Ground state of a quantum graph with one independent loop and five Dirichlet ends

The wires are AB, BC, CD, CF, DE, DF, EG, GH, GI, HJ, IK, BO, EO, FO, HO, IO of length 1. On each, the Hamiltonian is −d²/dx². At an end marked O, ψ = 0. At the vertices A to K, ψ is continuous and its outgoing slopes add up to zero. Bound the lowest level λ₁.

Bounds are rounded outwards (lower ones down, upper ones up), and the tabulated energies are rounded up. Gaps come from the printed bounds.

The total length is 16, and cutting AB, HJ or IK would isolate a part from O, so rearrangement onto an interval with one free end gives λ₁ ≥ π²/1024 ≥ 0.00963.

The torsion function w solves −w″ = 1. Its vertex values, named after the vertices, obey Σ(own − neighbour's)/ℓ = Σℓ/2, summed over a vertex's wires, of lengths ℓ:

2A − 2B = 1
−2A + 6B − 2C = 3
−2B + 6C − 2D − 2F = 3
−2C + 6D − 2E − 2F = 3
−2D + 6E − 2G = 3
−2C − 2D + 6F = 3
−2E + 6G − 2H − 2I = 3
−2G + 6H − 2J = 3
−2G + 6I − 2K = 3
−2H + 2J = 1
−2I + 2K = 1

So (A, B, C, D, E, F, G, H, I, J, K) = (1236, 1048, 1344, 1338, 1024, 1082, 1170, 961, 961, 1149, 1149)/376.

wire | ℓ | w, with x from the first end | maximum | ∫w | ∫w²
AB | 1 | 309/94 − x²/2 | 3.287 at A | 3.12057 | 9.7602
BC | 1 | 131/47 + 121x/94 − x²/2 | 168/47 at C | 3.26418 | 10.7079
CD | 1 | 168/47 + 91x/188 − x²/2 | 3.692 at x = 91/188 | 3.64982 | 13.3226
CF | 1 | 168/47 − 37x/188 − x²/2 | 168/47 at C | 3.30940 | 10.9940
DE | 1 | 669/188 − 63x/188 − x²/2 | 3.559 at D | 3.22429 | 10.4556
DF | 1 | 669/188 − 17x/94 − x²/2 | 3.559 at D | 3.30142 | 10.9394
EG | 1 | 128/47 + 167x/188 − x²/2 | 3.118 at x = 167/188 | 3.00089 | 9.0193
GH | 1 | 585/188 − 21x/376 − x²/2 | 3.112 at G | 2.91711 | 8.5367
GI | 1 | 585/188 − 21x/376 − x²/2 | 3.112 at G | 2.91711 | 8.5367
HJ | 1 | 961/376 + x − x²/2 | 3.056 at J | 2.88918 | 8.3696
IK | 1 | 961/376 + x − x²/2 | 3.056 at K | 2.88918 | 8.3696
BO | 1 | 131/47 − 215x/94 − x²/2 | 131/47 at B | 1.47695 | 2.8302
EO | 1 | 128/47 − 209x/94 − x²/2 | 128/47 at E | 1.44504 | 2.7076
FO | 1 | 541/188 − 447x/188 − x²/2 | 2.878 at F | 1.52216 | 3.0084
HO | 1 | 961/376 − 773x/376 − x²/2 | 2.556 at H | 1.36126 | 2.3988
IO | 1 | 961/376 − 773x/376 − x²/2 | 2.556 at I | 1.36126 | 2.3988

For a positive function, the least value of −w″/w is a lower bound (Barta), so λ₁ ≥ 1/max w ≥ 0.2708. As a trial state, w gives λ₁ ≤ ∫w/∫w² ≈ 41.6498/122.355, at most 0.3405.

Grounding one more vertex (ψ = 0 there) gives a lowest level of at most λ₂. The new torsion function peaks at 3.168 for A, 95/32 for B, 2.846 for C, 27/10 for D, 17/6 for E, 2.873 for F, 3.177 for G, 3.481 for H, 3.481 for I, 3.591 for J and 3.591 for K. With D grounded it has A = 57/26, B = 22/13, C = 18/13, E = 13/10, F = 25/26, G = 12/5, H = 11/5, I = 11/5, J = 27/10, K = 27/10 and peaks at J and at K, so Barta gives λ₂ ≥ 0.370.

The energy of w is 41.6498/122.355 ≈ 0.3404, and its variance is 16/122.355 − 0.3404² ≈ 0.0149. Temple's bound is 0.3404 − 0.0149/(0.37 − 0.3404), which leaves nothing. Each further step solves −v″ = w and replaces w by v. The table gives its energy and variance, and Temple's bound both with λ₂ ≥ 0.37 and with λ₂ ≥ 0.492, which an exact count of levels proves.

step | upper | variance | lower, with 0.37 | with 0.492 | smaller gap/upper | time so far
1 | 0.3405 | 0.0149 | no bound | 0.2421 | 29% | <1 ms
2 | 0.33711 | 0.000276 | 0.3287 | 0.3353 | 0.54% | 3 ms
3 | 0.33627 | 0.0001127 | 0.33292 | 0.33554 | 0.22% | 6 ms
4 | 0.33589 | 5.2×10⁻⁵ | 0.33436 | 0.33555 | 0.10% | 8 ms